An electron in a layer with image forces, an electric field and a Robin wall: Temple and Lehmann bounds

In effective atomic units, H = −½ d²/dz² − 0.25/z − 0.1z acts in the 1D continuum region 0 < z < 4, with ψ = 0 at z = 0 and ∂ψ/∂z = −0.25ψ at z = 4. The 1/z term is the attraction to an image charge. The electric force is 0.1, towards the right wall. Enclose E, the lowest level.

Bounds, including intermediate ones, are rounded outwards (lower ones down, upper ones up). Gaps and percentages come from the printed numbers.

If E < ρ ≤ E₂, the second level, then (H − E)(H − ρ) ≥ 0. That gives Temple's E ≥ ⟨H⟩ − variance/(ρ − ⟨H⟩) whenever ⟨H⟩ < ρ. A polynomial with one node whose local energy Hψ/ψ is proved to exceed 0.364 shows that E₂ does too. Rounding down, take ρ = 0.36.

Put z = 4x and write ψ = f(x). On 0 < x < 1,
  Hf = [−5x f″ − (10 + 64x²)f]/(160x).
The measure is dx, and f needs f(0) = 0 and f′(1) = −f(1). The first three basis functions are
  f₁ = 3x − 2x²,  Hf₁ = −1/16 + (1/8)x − (6/5)x² + (4/5)x³
  f₂ = 4x² − 3x³,  Hf₂ = −1/4 + (5/16)x + (3/16)x² − (8/5)x³ + (6/5)x⁴
  f₃ = 5x³ − 4x⁴,  Hf₃ = −(15/16)x + (19/16)x² + (1/4)x³ − 2x⁴ + (8/5)x⁵
i, j | ⟨fᵢ, fⱼ⟩ | ⟨fᵢ, Hfⱼ⟩ | ⟨Hfᵢ, Hfⱼ⟩
1, 1 | 4/5 | −157/800 | 34091/672000
1, 2 | 3/5 | −1747/11200 | 1273/33600
2, 2 | 17/35 | −123/1120 | 1421/38400
1, 3 | 10/21 | −869/6720 | 1637/57600
2, 3 | 17/42 | −41/480 | 108539/4032000
3, 3 | 22/63 | −433/7200 | 78101/2956800

Alone, f₁ has ⟨H⟩ = −157/640 ≈ −0.245313 and variance 0.003235. Subtracting 0.003235/0.6053 ≈ 0.005344 gives E ≥ −0.25066.
The 2×2 secular equation 3584000ε² − 501760ε − 348469 = 0 has roots −0.24957 and 0.38958 (rounded up), so E ≤ −0.24957. Lehmann's vector, which maximizes the Temple bound, is near
  f = 4f₁ − f₂ = 12x − 12x² + 3x³,
  Hf = (3/16)x − (399/80)x² + (24/5)x³ − (6/5)x⁴,
with ⟨H⟩ = −3737/15840 ≈ −0.23592 and variance 0.008637. Subtracting 0.008637/0.5959 ≈ 0.01449 gives E ≥ −0.2505.
The 3×3 secular equation ε³ − 1.87156ε² + 0.115447ε + 0.161594 ≈ 0 has roots −0.25010, 0.36854 and 1.7532 (rounded up), so E ≤ −0.25010. Lehmann's vector is near
  f = 5f₁ − f₂ + f₃ = 15x − 14x² + 8x³ − 4x⁴,
  Hf = −1/16 − (5/8)x − 5x² + (117/20)x³ − (16/5)x⁴ + (8/5)x⁵,
with ⟨H⟩ ≈ −0.24691 and variance 0.002015. Subtracting 0.002015/0.6069 ≈ 0.00332 gives E ≥ −0.25023.

More polynomials close the gap, which is given relative to Δ = E₂ − E ≈ 0.615:
functions | Ritz upper | Temple with Ritz's vector | Lehmann lower | gap/Δ | seconds
1 | −0.2453 | −0.2507 | −0.2507 | 0.0088 | 0.002
2 | −0.24957 | −0.25315 | −0.25033 | 0.0012 | 0.003
3 | −0.25010 | −0.25051 | −0.25022 | 2.0e-4 | 0.003
4 | −0.2501465 | −0.2501513 | −0.2501493 | 4.6e-6 | 0.004
6 | −0.250146946 | −0.250147006 | −0.250146980 | 5.5e-8 | 0.007

At ρ = 0.36, raising the lower bound from −0.25022 to −0.250146980 closes 61% of the 3-function gap.

Local-energy bounds on the same level with ∂ψ/∂z = −σψ at z = 4:
σ | lower | upper
0 | −0.30924 | −0.30923
0.2 | −0.26024 | −0.26023
2 | −0.11468 | −0.11467
∞ (ψ = 0) | −0.04507 | −0.04506